Local energies for atoms coupled to cavities on a graph of six sites and nine bonds

The bonds ⟨ij⟩ are 1–2, 2–3, 2–4, 2–5, 2–6, 3–4, 3–6, 4–5, 5–6. N bosonic excitations hop by −Σ t(bᵢ†bⱼ + bⱼ†bᵢ). On site 1 a two-level atom holds at most one, at energy δ, and elsewhere a cavity holds any number, at energy 0. Enclose the lowest eigenvalue E₀ for
  (a) N = 2; t = 1; δ = 2
  (b) N = 2; t = 2 on 1–2 and 1 elsewhere; δ = 0

Bounds are rounded outwards (lower ones down, upper ones up). Percentages come from the rounded numbers as printed.

(a) Use the symmetric wavefunction ψ of the N positions, labelled by the sites' occupations. A hop from a site with n bosons then carries a factor n. No off-diagonal element is positive, so by Perron–Frobenius some ground state is nonnegative and has every symmetry. Up to the site permutations (3 4 5 6) and (3 5), the amplitudes (with their weights) are ψ₁ on 110000 (2), ψ₂ on 101000 (8), ψ₃ on 020000 (1), ψ₄ on 011000 (8), ψ₅ on 002000 (4), ψ₆ on 001100 (8), ψ₇ on 001010 (4). The weight w counts the configurations that share an amplitude, times N!/Π nᵢ!. H is symmetric for the squared norm Σ wψ², and ⟨H⟩ = Σ wψ(Hψ)/Σ wψ². On the amplitudes, H acts as
  (Hψ)₁ = 2ψ₁ − 4ψ₂ − ψ₃
  (Hψ)₂ = −ψ₁ − ψ₄
  (Hψ)₃ = −2ψ₁ − 8ψ₄
  (Hψ)₄ = −ψ₂ − ψ₃ − 2ψ₄ − ψ₅ − 2ψ₆ − ψ₇
  (Hψ)₅ = −2ψ₄ − 4ψ₆
  (Hψ)₆ = −2ψ₄ − 2ψ₅ − 2ψ₇
  (Hψ)₇ = −2ψ₄ − 4ψ₆
The row sums are −3, −2, −10, −8, −6, −6, −6, so E₀ ≥ −10 (Gershgorin).

For any positive ψ, the lowest level is a weighted average of the entry-by-entry ratios Hψ/ψ, as the overlap of ψ with that nonnegative ground state shows. So the least ratio is a lower bound (Barta), while ⟨H⟩ is an upper bound. ψ = (2, 1, 6, 4, 3, 3, 3) gives Hψ = (−6, −6, −36, −27, −20, −20, −20), with ratios of about −3, −6, −6, −6.75, −6.67, −6.67, −6.67. The least gives E₀ ≥ −27/4 = −6.75, and ⟨H⟩ = (−24 − 48 − 216 − 864 − 240 − 480 − 240)/(8 + 8 + 36 + 128 + 36 + 72 + 36) = −176/27 ≤ −6.5185.

ψ = (4, 3, 17, 13, 10, 10, 10) gives Hψ = (−21, −17, −112, −86, −66, −66, −66), with ratios of about −5.25, −5.67, −6.59, −6.62, −6.6, −6.6, −6.6. The least gives E₀ ≥ −86/13 ≥ −6.6154, and ⟨H⟩ = (−168 − 408 − 1904 − 8944 − 2640 − 5280 − 2640)/(32 + 72 + 289 + 1352 + 400 + 800 + 400) = −7328/1115 ≤ −6.5721.

ψ = (15, 12, 80, 62, 48, 48, 48) gives Hψ = (−98, −77, −526, −408, −316, −316, −316), with ratios of about −6.53, −6.42, −6.575, −6.58, −6.58, −6.58, −6.58. The least gives E₀ ≥ −79/12 ≥ −6.5834, and ⟨H⟩ = (−2940 − 7392 − 42080 − 202368 − 60672 − 121344 − 60672)/(450 + 1152 + 6400 + 30752 + 9216 + 18432 + 9216) ≤ −6.5786.

Hence −6.5834 ≤ E₀ ≤ −6.5786, a gap of 0.073% of the trial energy's depth below the best unsymmetrized configuration (at 0). Numerically (uncertified) E₀ ≈ −6.57878, so the lower bound has 96% of the slack.

(b) Now
  (Hψ)₁ = −4ψ₂ − 2ψ₃
  (Hψ)₂ = −ψ₁ − 2ψ₂ − 2ψ₄
  (Hψ)₃ = −4ψ₁ − 8ψ₄
  (Hψ)₄ = −2ψ₂ − ψ₃ − 2ψ₄ − ψ₅ − 2ψ₆ − ψ₇
  (Hψ)₅ = −2ψ₄ − 4ψ₆
  (Hψ)₆ = −2ψ₄ − 2ψ₅ − 2ψ₇
  (Hψ)₇ = −2ψ₄ − 4ψ₆
The row sums are −6, −5, −12, −9, −6, −6, −6, so E₀ ≥ −12.

ψ = (3, 2, 6, 4, 3, 3, 3) gives Hψ = (−20, −15, −44, −30, −20, −20, −20), with ratios of about −6.67, −7.5, −7.33, −7.5, −6.67, −6.67, −6.67. The least gives E₀ ≥ −15/2 = −7.5, and ⟨H⟩ = (−120 − 240 − 264 − 960 − 240 − 480 − 240)/(18 + 32 + 36 + 128 + 36 + 72 + 36) = −1272/179 ≤ −7.1061.

ψ = (8, 6, 17, 11, 7, 7, 7) gives Hψ = (−58, −42, −120, −79, −50, −50, −50), with ratios of about −7.25, −7, −7.06, −7.18, −7.14, −7.14, −7.14. The least gives E₀ ≥ −29/4 = −7.25, and ⟨H⟩ = (−928 − 2016 − 2040 − 6952 − 1400 − 2800 − 1400)/(128 + 288 + 289 + 968 + 196 + 392 + 196) ≤ −7.1371.

ψ = (30, 22, 63, 41, 26, 26, 26) gives Hψ = (−214, −156, −448, −293, −186, −186, −186), with ratios of about −7.13, −7.09, −7.11, −7.15, −7.15, −7.15, −7.15. The least gives E₀ ≥ −93/13 ≥ −7.1539, and ⟨H⟩ = (−12840 − 27456 − 28224 − 96104 − 19344 − 38688 − 19344)/(1800 + 3872 + 3969 + 13448 + 2704 + 5408 + 2704) ≤ −7.1375.

Hence −7.1539 ≤ E₀ ≤ −7.1375, a gap of 0.23% of the trial energy's depth below the best unsymmetrized configuration (at 0). Numerically E₀ ≈ −7.1377, so the lower bound has 99% of the slack.